Ground-state bootstrap of four planar rotors with antiferromagnetic coupling

The angles φⱼ have period 2π, and nⱼ = −i ∂/∂φⱼ has no cut-off. H = n₁² + n₂² + n₃² + n₄² + V, with
  V = 2 cos φ₁ + 2 cos φ₂ + 2 cos φ₃ + 2 cos φ₄ + 3 cos(φ₁ − φ₄) + 3 cos(φ₂ − φ₄) + 3 cos(φ₃ − φ₄).
Bound the ground energy E₀ on both sides.

Bounds, including derived ones, are rounded outwards (lower ones down, upper ones up). Gaps and growth factors come from the printed numbers.

The ground state is invariant under (φ₁, φ₂, φ₃, φ₄) → (−φ₁, −φ₂, −φ₃, −φ₄), (φ₂, φ₃) → (φ₃, φ₂) and (φ₁, φ₂) → (φ₂, φ₁). For an angle θ, write i[H, θ] = 2κm with [θ, m] = i, and V′ = i[m, V]. The stationarity of m sin tθ is the recursion 2κt⟨m cos tθ m⟩ = ⟨V′ sin tθ⟩ − ½κt³⟨cos tθ⟩. For instance, at t = 1:
  θ = φ₁: κ = 1, m = n₁, V′ = −2 sin φ₁ − 3 sin(φ₁ − φ₄)
    ⟨m cos θ m⟩ = −0.5 − 0.25⟨cos φ₁⟩ − 0.75⟨cos φ₄⟩ + 0.5⟨cos 2φ₁⟩ + 0.75⟨cos(2φ₁ − φ₄)⟩
  θ = φ₁ − φ₄: κ = 2, m = 0.5n₁ − 0.5n₄, V′ = −sin φ₁ + sin φ₄ − 3 sin(φ₁ − φ₄) − 1.5 sin(φ₂ − φ₄) − 1.5 sin(φ₃ − φ₄)
    ⟨m cos θ m⟩ = (−6 − 2⟨cos φ₁⟩ − 2⟨cos φ₄⟩ − 4⟨cos(φ₁ − φ₄)⟩ − 3⟨cos(φ₁ − φ₃)⟩ − 3⟨cos(φ₁ − φ₂)⟩ + 2⟨cos(2φ₁ − φ₄)⟩ + 2⟨cos(φ₁ − 2φ₄)⟩ + 6⟨cos(2φ₁ − 2φ₄)⟩ + 3⟨cos(φ₁ + φ₂ − 2φ₄)⟩ + 3⟨cos(φ₁ + φ₃ − 2φ₄)⟩)/16
  θ = φ₄: κ = 1, m = n₄, V′ = −2 sin φ₄ + 3 sin(φ₁ − φ₄) + 3 sin(φ₂ − φ₄) + 3 sin(φ₃ − φ₄)
    ⟨m cos θ m⟩ = −0.5 − 0.75⟨cos φ₁⟩ − 0.75⟨cos φ₂⟩ − 0.75⟨cos φ₃⟩ − 0.25⟨cos φ₄⟩ + 0.5⟨cos 2φ₄⟩ + 0.75⟨cos(φ₁ − 2φ₄)⟩ + 0.75⟨cos(φ₂ − 2φ₄)⟩ + 0.75⟨cos(φ₃ − 2φ₄)⟩

For a real periodic F, H is the local energy ε = (H exp F)/exp F plus a positive form in the operators ∂ⱼ − ∂ⱼF. Take
  F = −0.7 cos φ₁ − 0.7 cos φ₂ − 0.7 cos φ₃ − 0.5 cos(φ₁ − φ₄) − 0.5 cos(φ₂ − φ₄) − 0.5 cos(φ₃ − φ₄)
  ∂₁F = 0.7 sin φ₁ + 0.5 sin(φ₁ − φ₄)
  ∂₂F = 0.7 sin φ₂ + 0.5 sin(φ₂ − φ₄)
  ∂₃F = 0.7 sin φ₃ + 0.5 sin(φ₃ − φ₄)
  ∂₄F = −0.5 sin(φ₁ − φ₄) − 0.5 sin(φ₂ − φ₄) − 0.5 sin(φ₃ − φ₄)
  ε = −1.485 + 1.3 cos φ₁ + 1.3 cos φ₂ + 1.3 cos φ₃ + 0.95 cos φ₄ + 0.245 cos 2φ₁ + 2 cos(φ₁ − φ₄) − 0.25 cos(φ₁ − φ₃) − 0.25 cos(φ₁ − φ₂) + 0.245 cos 2φ₂ + 2 cos(φ₂ − φ₄) − 0.25 cos(φ₂ − φ₃) + 0.245 cos 2φ₃ + 2 cos(φ₃ − φ₄) + 0.35 cos(2φ₁ − φ₄) + 0.35 cos(2φ₂ − φ₄) + 0.35 cos(2φ₃ − φ₄) + 0.25 cos(2φ₁ − 2φ₄) + 0.25 cos(φ₁ + φ₂ − 2φ₄) + 0.25 cos(φ₁ + φ₃ − 2φ₄) + 0.25 cos(2φ₂ − 2φ₄) + 0.25 cos(φ₂ + φ₃ − 2φ₄) + 0.25 cos(2φ₃ − 2φ₄)
A sum of squares proves ε ≥ −8.4, so E₀ ≥ −8.4.

At level L, an operator O combines products of up to L of V's exponentials, and of up to L − 1 with one nⱼ. Every state has ⟨O†O⟩ ≥ 0, and the ground state is stationary and has ⟨O†[H, O]⟩ ≥ 0 too. The least and greatest ⟨H⟩ that they allow bound E₀, by exactly checked semidefinite duals. The gap is from the lower bound to the best trial energy, relative to the zero-point energy, E₀ − min V ≈ 5.74.

L | operators | lower, from ⟨O†O⟩ alone | lower | upper | gap | seconds
1 | 19 | −7.81 | −7.70 | none | 0.077 | 0.2
2 | 143 | −7.293 | −7.2684 | −5.11 | 0.0014 | 26

Trial states give E₀ ≤ −6.85 (a product state) and E₀ ≤ −7.2604 (all |nⱼ| ≤ 6). With constraints left out at level 2:

restriction | lower | distance from the best trial energy grows by
no product of two exponentials | −7.309 | ×6.1
no new operator uses φ₁, φ₂ or φ₃ | −7.292 | ×4.0
no new operator uses φ₁ − φ₄, φ₂ − φ₄ or φ₃ − φ₄ | −7.298 | ×4.7

The constraints bound other means too. The last two columns are uncertified.

mean of | certified at level 2, with ⟨H⟩ ≤ the trial energy | an optimum of ⟨O†O⟩ ≥ 0 at level 1 | product state
cos(φ₁ − φ₄) | [−0.7438, −0.7395] | −0.75 | −0.71
cos φ₁ | [−0.7962, −0.7909] | −0.78 | −0.83
n₁² | [0.644, 0.657] | 0.52 | 0.69
n₁n₂ | [−0.0392, −0.0335] | −0.039 | 0 within 10⁻⁴

O = 0.7 sin φ₁ + 0.7 sin φ₂ + 0.7 sin φ₃ − sin φ₄ has zero mean, ⟨O[H, O]⟩ ≤ 1.702 and ⟨O²⟩ ≥ 1.454, so E₁ − E₀ ≤ 1.171 (diagonalization gives 1.055). The harmonic approximation min V + ½Σω, with min V ≈ −13 and ω ≈ 1.19, 3.16, 3.16, 4.75, gives −6.87, which is provably too high.